Frustrating spins 1 on a ring of 3 diamonds

All 9 sites have spin s = 1. H = Σ J Sᵢ·Sⱼ over 15 bonds:
J = 1 on 1–2, 1–8, 2–3, 2–4, 4–6, 5–6, 6–7, 7–8, 8–9
J = −1 on 1–9, 3–4, 5–7
J = x on 1–3, 4–5, 7–9
As x rises from 0, bound the first point x* at which the ground state's total spin changes.

Bounds are rounded outwards (lower ones down, upper ones up), and the intercepts and slopes of the states' lines are rounded up. Percentages come from the printed bounds.

Write H = A + xB. For x ≤ 0, Lieb–Mattis applies to the sublattices {1,3,4,5,7,9} and {2,6,8}, of spins 6×1 = 6 and 3×1 = 3, so S = 3. Let E be the lowest energy with S = 3, and F that of the other 9 sectors. Certified diagonalization (0.5 s) gives, at x = 0:
S | multiplets | energy ≥ | slope ⟨B⟩ ≤
0 | 232 | −11.795 | −0.471
1 | 603 | −12.587 | 0.287
2 | 750 | −13.575 | 1.408
3 | 672 | −14.559 | 2.803
4 | 468 | −12.377 | 2.827
5 | 258 | −9.702 | 2.845
6 | 111 | −6.544 | 2.855
The 3 sectors left out have energy ≥ −2.862.

Split B into solvable pieces:
  S₁·S₃ ≥ −1×(1 + 1) = −2; likewise S₄·S₅ and S₇·S₉
So B ≥ −3×2 = −6. By Weyl, F ≥ −13.575 − 6x while E's state at x = 0 gives E ≤ −14.558 + 2.803x, so x* ≥ 0.983/8.803 ≥ 0.111.

E and F are concave, so they lie above their chords and below their states' lines ⟨A⟩ + x⟨B⟩. The spin holds while one of E's lines is under F's chords, and has changed once one of F's lines is under E's chords. A coarse scan first finds the spin changed at x = 1, so start there.
x = 1: E ≥ −11.924 with line −14.212 + 2.29x, and F ≥ −13.471 (S = 0) with line −10.682 − 2.788x.
  −14.558 + 2.803x minus F's chord is −0.983 at 0 and 1.716 at 1, so x* ≥ 1×0.983/2.699 ≥ 0.36.
  −10.682 − 2.788x minus E's chord is 3.877 at 0 and −1.546 at 1, so x* ≤ 1×3.877/5.423 ≤ 0.72.
x = 0.5: E ≥ −13.185 with line −14.52 + 2.672x, and F ≥ −12.988 (S = 2) with line −13.456 + 0.937x.
  [0, 0.5] is safe: at worst, at 0.5, −13.184 < −12.988.
  −14.52 + 2.672x minus F's chord is −0.196 at 0.5 and 1.623 at 1, so x* ≥ 0.5 + 0.5×0.196/1.819 ≥ 0.553.
  −13.456 + 0.937x minus E's chord is 0.1975 at 0.5 and −0.595 at 1, so x* ≤ 0.5 + 0.5×0.1975/0.7925 ≤ 0.625.
x = 0.65: E ≥ −12.79 with line −14.481 + 2.604x, and F ≥ −12.859 (S = 2) with line −13.362 + 0.775x.
  −14.481 + 2.604x minus F's chord is −0.191 at 0.5 and 0.0706 at 0.65, so x* ≥ 0.5 + 0.15×0.191/0.2616 ≥ 0.6095.
  −13.362 + 0.775x minus E's chord is 0.2105 at 0.5 and −0.06825 at 0.65, so x* ≤ 0.5 + 0.15×0.2105/0.27875 ≤ 0.6133.
x = 0.611: E ≥ −12.891 with line −14.4938 + 2.6235x, and F ≥ −12.8901 (S = 2) with line −13.3905 + 0.8192x.
  [0.5, 0.611] is safe: at worst, at 0.611, −12.8908 < −12.8901.
  −14.4938 + 2.6235x minus F's chord is −0.0007415 at 0.611 and 0.070475 at 0.65, so x* ≥ 0.611 + 0.039×0.0007415/0.0712165 ≥ 0.6114.
  −13.3905 + 0.8192x minus E's chord is 0.0010312 at 0.611 and −0.06802 at 0.65, so x* ≤ 0.611 + 0.039×0.0010312/0.0690512 ≤ 0.6116.

So 0.6114 ≤ x* ≤ 0.6116. The width is 0.033% of the lower end, and Weyl's bound reached 18% of that end. To first order in x, S = 2 would cross at (−13.575 + 14.559)/(2.803 − 1.408) ≈ 0.705. Classical spins start to cant near 0.600. Further diagonalization finds a ground state with S = 2 at x = 0.613; S = 0 at x = 1, 1.5, 2, 3, 5 and 10.